A quantum dot of ten unit cubes in two layers

Layer 1:
A B C D
E F · ·
G · · ·

Layer 2:
· H · ·
· I · ·
J · · ·

Layers are stacked along z, with x to the right and y up the page. Bound the lowest eigenvalue λ of the continuum −∇² in the union of A to J, with ψ = 0 on its surface. Is the seven-point finite-difference eigenvalue a bound here?

Bounds are rounded outwards (lower ones down, upper ones up). Gaps come from the printed bounds.

Enlarging the dot lowers λ, so the enclosing 4×3×2 box gives λ ≥ π²(1/16 + 1/9 + 1/4) ≥ 4.180. The ball of the same volume 10, with a radius just under 1.3366, lies lower too (Faber–Krahn), so λ ≥ π²/1.3366² ≥ 5.524. Along a wall-to-wall chord of length ℓ, the kinetic energy is at least π²/ℓ² per unit probability. Summed over the axis-parallel chords through a point, 1/ℓ² is 1/16 + 1/4 + 1/4 = 9/16 in B; 1/4 + 1/4 + 1/4 = 3/4 in F; 1/16 + 1/9 + 1 = 169/144 in A; 1/9 + 1/4 + 1 = 49/36 in E and G; 1/4 + 1/4 + 1 = 3/2 in H and I; 1/16 + 1 + 1 = 33/16 in C and D; and no less in J. So λ ≥ 9π²/16 ≥ 5.551.

A plane section, which costs at least its own lowest level (certified separately), can replace two of the chords. Each cube then pays for its section and for the chord normal to it.

normal | sections and their lower bounds | a cheapest cube | λ ≥
x | BFHI 4.93; AEGJ 9.35; C, D 19.73 | B: 4.93 + π²/16 | 5.54
y | ABCDH 8.03; EFI 9.58; GJ 12.33 | A: 8.03 + π²/9 | 9.12
z | ABCDEFG 4.48; HI 12.33; J 19.73 | B: 4.48 + π²/4 | 6.94

The inscribed 2×2×1 box ABEF gives λ ≤ 3π²/2 ≤ 14.81. A better trial state mixes the normalized ground states of three boxes, each extended by zero: u₁ on ABEF (2×2×1, level 14.81), u₂ on BFHI (1×2×2, level 14.81) and u₃ on ABCD (4×1×1, level 20.36). Where they overlap, (∫uᵢuⱼ, ∫∇uᵢ·∇uⱼ) is (0.360, 2.67) for u₁u₂; (0.360, 4.67) for u₁u₃; (0.208, 1.16) for u₂u₃. These are rounded to the safe side, and ψ = 9u₁ + 10u₂ + 2u₃ has ∫ψ² ≥ 271.08 and ∫|∇ψ|² ≤ 3457.17, so λ ≤ 12.76.

Hersch's method gives each shared face its own number p, and adds p∫ψ² over that face to the energy on one side and −p∫ψ² on the other, which changes nothing in total. Each cube then separates into intervals with these Robin coefficients at their ends (∞ at walls), and λ is at least the lowest cube's level. The table gives each interval's two coefficients and its ground state, with rounded constants and coordinates measured within the cube, and adds up the exact levels, each rounded down.

cube | x ends: ground state | y | z | level ≥
A | (∞, −1.4): sinh(1.14x) | (−0.1, ∞): sin(1.50(1−y)) | (∞, ∞): sin(πz) | −1.31 + 2.26 + 9.86 = 10.81
B | (1.4, 3): sin(1.73(1−x) + 0.52) | (0.3, ∞): sin(1.74(1−y)) | (∞, 1.5): sin(2.17z) | 2.98 + 3.03 + 4.72 = 10.73
C | (−3, 3): exp(−3x) | (∞, ∞): sin(πy) | (∞, ∞): sin(πz) | −9.00 + 9.86 + 9.86 = 10.72
D | (−3, ∞): sinh(2.98(1−x)) | (∞, ∞): sin(πy) | (∞, ∞): sin(πz) | −8.91 + 9.86 + 9.86 = 10.81
E | (∞, −1.1): sinh(0.553x) | (2.3, 0.1): sin(1.18y + 0.47) | (∞, ∞): sin(πz) | −0.31 + 1.39 + 9.86 = 10.94
F | (1.1, ∞): sin(2.06(1−x)) | (∞, −0.3): sin(1.35y) | (∞, 1.4): sin(2.15z) | 4.24 + 1.82 + 4.61 = 10.67
G | (∞, ∞): sin(πx) | (∞, −2.3): sinh(2.25y) | (∞, 3): sin(2.46z) | 9.86 − 5.06 + 6.03 = 10.83
H | (∞, ∞): sin(πx) | (0.1, ∞): sin(1.63(1−y)) | (−1.5, ∞): sinh(1.29(1−z)) | 9.86 + 2.66 − 1.66 = 10.86
I | (∞, ∞): sin(πx) | (∞, −0.1): sin(1.50y) | (−1.4, ∞): sinh(1.14(1−z)) | 9.86 + 2.26 − 1.31 = 10.81
J | (∞, ∞): sin(πx) | (∞, ∞): sin(πy) | (−3, ∞): sinh(2.98(1−z)) | 9.86 + 9.86 − 8.91 = 10.81

Hence λ ≥ 10.67, set by F, which beats the planes' 9.12. Subdividing tightens this. Each row below uses the optimal p on its grid for the lower bound, and Rayleigh–Ritz with piecewise triquadratic functions for the upper one. Graded parts grow as 1:3:5 from both ends.

parts per side | numbers p | functions | lower | upper | gap/upper | time
1 | 11 | 23 | 10.78 | 12.00 | 10% | 7 ms
2 equal | 164 | 375 | 11.02 | 11.79 | 6.5% | 20 ms
4 equal | 1616 | 3983 | 11.32 | 11.70 | 3.2% | 0.3 s
4 graded | 1616 | 3983 | 11.42 | 11.68 | 2.2% | 0.3 s
6 graded | 5796 | 14663 | 11.52 | 11.66 | 1.2% | 1.9 s

On a box, the seven-point Laplacian always underestimates λ. On this region it gives, in floating point:

spacing | inner points | eigenvalue | verdict
1/2 | 23 | 11.25 | too low
1/3 | 128 | 11.67 | too high
1/4 | 375 | 11.76 | too high
1/6 | 1535 | 11.77 | too high
1/8 | 3983 | 11.75 | too high

It errs on both sides, so it is no bound of either kind.